The hyperfine ground state of an organic triplet with 11 nuclei

A spin 1, S₁, has H = Σ A S₁·I (model values, MHz) with 1 × ¹H (I = 1/2, A = 30), 2 × ¹H (I = 1/2, A = 15), 4 × ¹⁴N (I = 1, A = 12), 2 × ¹H (I = 1/2, A = 10), 1 × ¹⁴N (I = 1, A = 3) and 1 × ¹H (I = 1/2, A = −24). Bound the lowest energy E₀.

Bounds are rounded outwards (lower ones down, upper ones up), term by term in the sums for δ. Errors come from the printed bounds.

E₀ is at least the sum of the minima of H's parts, and for spins a ≤ b a dot product lies between −a(b+1) and ab. Nucleus by nucleus, E₀ ≥ −30×(1/2)×(1 + 1) − 2×15×(1/2)×(1 + 1) − 4×12×1×(1 + 1) − 2×10×(1/2)×(1 + 1) − 3×1×(1 + 1) − 24×1×(1/2) = −194.

Call the groups' total spins S₂ to S₇. A star of bonds has no sign problem, so by Perron–Frobenius the ground state has each at its largest size, K = 1/2 for S₂, 2×1/2 = 1 for S₃, 4×1 = 4 for S₄, 2×1/2 = 1 for S₅, 1 for S₆ and 1/2 for S₇. Lieb–Mattis gives its total spin, S = |1/2 + 1 + 4 + 1 + 1 − 1/2 − 1| = 6. The collinear state gives E₀ ≤ −1×(30×1/2 + 15×1 + 12×4 + 10×1 + 3×1 + 24×1/2) = −103, and group by group E₀ ≥ −30×(1/2)×(1 + 1) − 15×1×(1 + 1) − 12×1×(4 + 1) − 10×1×(1 + 1) − 3×1×(1 + 1) − 24×1×(1/2) = −158.

Slice the couplings into nested layers, each with one coupling to a sum of spins S(…):
  15 S₁·S₂ ≥ −15×(1/2)×(1 + 1) = −15
  3 S₁·S(2,3) ≥ −3×1×(3/2 + 1) = −7.5
  2 S₁·S(2,3,4) ≥ −2×1×(11/2 + 1) = −13
  7 S₁·S(2,3,4,5) ≥ −7×1×(13/2 + 1) = −52.5
  3 S₁·S(2…6) ≥ −3×1×(15/2 + 1) = −25.5
  −24 S₁·S₇ ≥ −24×1×(1/2) = −12
So E₀ ≥ −125.5.

The negative couplings give at least −12, and the positive ones can be treated better. Split S₁ into 2 spins 1/2, and minimize each alone. For spin 1/2 and A > 0 the ground state has every group up and the central spin down, mixed with single flip-flops. Its energy is −ΣAK/2 − δ, where the secular equation reads δ = Σ A²K/(2ΣAK + 2δ − A). Here 2ΣAK = 182 and A²K = 30²×1/2 = 450, 15²×1 = 225, 12²×4 = 576, 10²×1 = 100, 3²×1 = 9. The right side falls with δ, so upper and lower bounds alternate, starting from half the largest A:
  δ ≤ 15 gives δ ≥ 450/182 + 225/197 + 576/200 + 100/202 + 9/209 ≥ 2.472 + 1.142 + 2.88 + 0.495 + 0.043 = 7.032
  δ ≥ 7.032 gives δ ≤ 450/166.064 + 225/181.064 + 576/184.064 + 100/186.064 + 9/193.064 ≤ 2.71 + 1.243 + 3.13 + 0.538 + 0.047 = 7.668
  δ ≤ 7.668 gives δ ≥ 450/167.336 + 225/182.336 + 576/185.336 + 100/187.336 + 9/194.336 ≥ 2.6892 + 1.2339 + 3.1078 + 0.5338 + 0.0463 = 7.611
  δ ≥ 7.611 gives δ ≤ 450/167.222 + 225/182.222 + 576/185.222 + 100/187.222 + 9/194.222 ≤ 2.6911 + 1.2348 + 3.1098 + 0.5342 + 0.0464 = 7.6163
So E₀ ≥ −12 − 2×(182/4 + 7.6163) = −118.2326.

From above, couple spins of sizes a and b to c (a ⊗ b → c), step by step. In a coupled state Sᵢ acts as gᵢS(X) (projection theorem), with g = 1 at first. Joining X to Y adds the energy G times the product S(X)·S(Y), where G = Σ A gᵢgⱼ over the bonds between them:
  Align S(1,7) to 3/2: g = 1/3 for spin 1/2 and 2/3 for spin 1, inner bonds −24×0.5 = −12.
  Align S(2,3,4,5) to 13/2: g = 1/13 for spin 1/2, 2/13 for spin 1 and 8/13 for spin 4.
  S(1,7) with S(2,3,4,5), 3/2 ⊗ 13/2 → 5: product (30 − 3.75 − 48.75)/2 = −11.25, G = 30×(1/13)×(2/3) + 15×(2/13)×(2/3) + 12×(8/13)×(2/3) + 10×(2/13)×(2/3) = 352/39, energy −1320/13; g scales by (3.75 − 11.25)/30 = −1/4 and 5/4.
  S(1…5,7) with S₆, 5 ⊗ 1 → 6: product (42 − 30 − 2)/2 = 5, G = 3×(−1/6) = −0.5, energy −2.5.
So E₀ ≤ −12 − 1320/13 − 2.5 = −3017/26, with S = 6.

Diagonalizing 66 states certifies −117.71 ≤ E₀ ≤ −117.70 MHz. Measured from the upper end, and relative to the 14.7 that it gains below the collinear state, the errors are 519% for nuclei, 274% for groups, 53% for layers, 3.6% for δ and 11% for the coupled state. At total Sᶻ = 6, ⟨Sᶻ⟩ ≈ −0.829 for S₁, 0.441 for S₂, 0.957 for S₃, 3.878 for S₄, 0.977 for S₅, 0.997 for S₆ and −0.422 for S₇, which add up to it apart from rounding.